Bound states of a waveguide link with two leads

· · · · · A →
· · · · B C ·
· · D E F · ·
· G H · I J K
· L · · · M ·
← N · · · · ·

The lettered columns are 5, 5, 3, 4, 4 and 4 wide, and the rows, from the top, 5, 5, 4, 4, 4 and 5 high. Each arrow continues its row or column to infinity. With hard walls, bound the eigenvalues λₙ of −∇² below the continuum.

Bounds are rounded outwards (lower ones down, upper ones up). Gaps and binding energies come from the printed numbers.

The leads are 5 wide, so the continuum's edge is π²/25 = 0.3947842. Hersch's method gives each shared border its own number p, and adds p∫ψ² over that border to the energy on one side and −p∫ψ² on the other, which changes nothing in total. Each piece then separates into intervals with these Robin coefficients at their ends (∞ at walls), and λ₁ is at least the lowest piece's level. The table gives each interval's two coefficients and its ground state, with rounded constants and coordinates measured within the piece, and adds up the exact levels, each rounded down.

piece | x ends: ground state | y ends: ground state | level ≥
A | (∞, 0.3): sin(0.523x) | (−0.1, ∞): sin(0.233(5−y)) | 0.273 + 0.054 = 0.327
B | (∞, 0): sin(πx/8) | (0.1, ∞): sin(0.367(5−y)) | 0.154 + 0.134 = 0.288
C | (0, ∞): cos(πx/8) | (∞, 0.1): sin(0.367y) | 0.154 + 0.134 = 0.288
D | (∞, 0.2): sin(0.406x) | (0, ∞): cos(πy/8) | 0.164 + 0.154 = 0.318
E | (−0.2, −0.5): cosh(0.572x − 0.37) | (∞, ∞): sin(πy/4) | −0.328 + 0.616 = 0.288
F | (0.5, ∞): sin(0.572(4−x)) | (0.1, −0.1): exp(0.1y) | 0.327 − 0.010 = 0.317
G | (∞, −0.1): sin(0.233x) | (0.2, ∞): sin(0.490(4−y)) | 0.054 + 0.239 = 0.293
H | (0.1, ∞): sin(0.367(5−x)) | (∞, 0): sin(πy/8) | 0.134 + 0.154 = 0.288
I | (∞, 0.2): sin(0.490x) | (∞, −0.1): sin(0.316y) | 0.239 + 0.099 = 0.338
J | (−0.2, 0.5): sinh(0.134(4−x) + 0.27) | (0.5, ∞): sin(0.572(4−y)) | −0.018 + 0.327 = 0.309
K | (−0.5, ∞): sinh(0.479(4−x)) | (∞, ∞): sin(πy/4) | −0.230 + 0.616 = 0.386
L | (∞, ∞): sin(πx/5) | (−0.1, −0.2): cosh(0.295y − 0.35) | 0.394 − 0.087 = 0.307
M | (∞, ∞): sin(πx/4) | (∞, −0.5): sinh(0.479y) | 0.616 − 0.230 = 0.386
N | (0.3, ∞): sin(0.435(5−x)) | (∞, 0.1): sin(0.367y) | 0.189 + 0.134 = 0.323

The leads at A and N, with p = −0.3, have π²/25 − 0.3² ≥ 0.304. So λ₁ ≥ 0.288.

Cutting off a lead 1.5 widths down with a Robin wall of coefficient κ leaves a tail that costs at least its threshold minus κ². So λₙ is at least the smaller of that and the cut region's n-th level, which finite elements bound by Lehmann–Goerisch. The same functions, with tails that decay at the rate κ, give upper bounds. Binding is the edge minus the upper bound.

n | κ | lower | upper | binding/edge | gap/binding
1 | 0.1739 | 0.364498 | 0.364504 | 7.67% | 0.020%
2 | 0.05951 | 0.391227 | 0.391238 | 0.90% | 0.31%

Neumann cuts at the arrows' tails leave level 3 at or above 0.4130, so exactly two levels lie below the edge. The maps give the trial probabilities in percent (uncertified), with the sign of ψ, or ± where both signs matter.

n = 1, with 25% in the leads:
 ·  ·  ·  · <1  ·
 ·  ·  · <1 <1  ·
 ·  1 <1 <1  ·  ·
 7  2  · <1 <1 <1
22  ·  ·  · <1  ·
43  ·  ·  ·  ·  ·

n = 2, with 45% in the leads:
  ·   ·   ·   · +16   ·
  ·   ·   · +14 +17   ·
  ·  +1  +1  +5   ·   ·
 <1  <1   ·  +1  <1  <1
 <1   ·   ·   ·  <1   ·
 <1   ·   ·   ·   ·   ·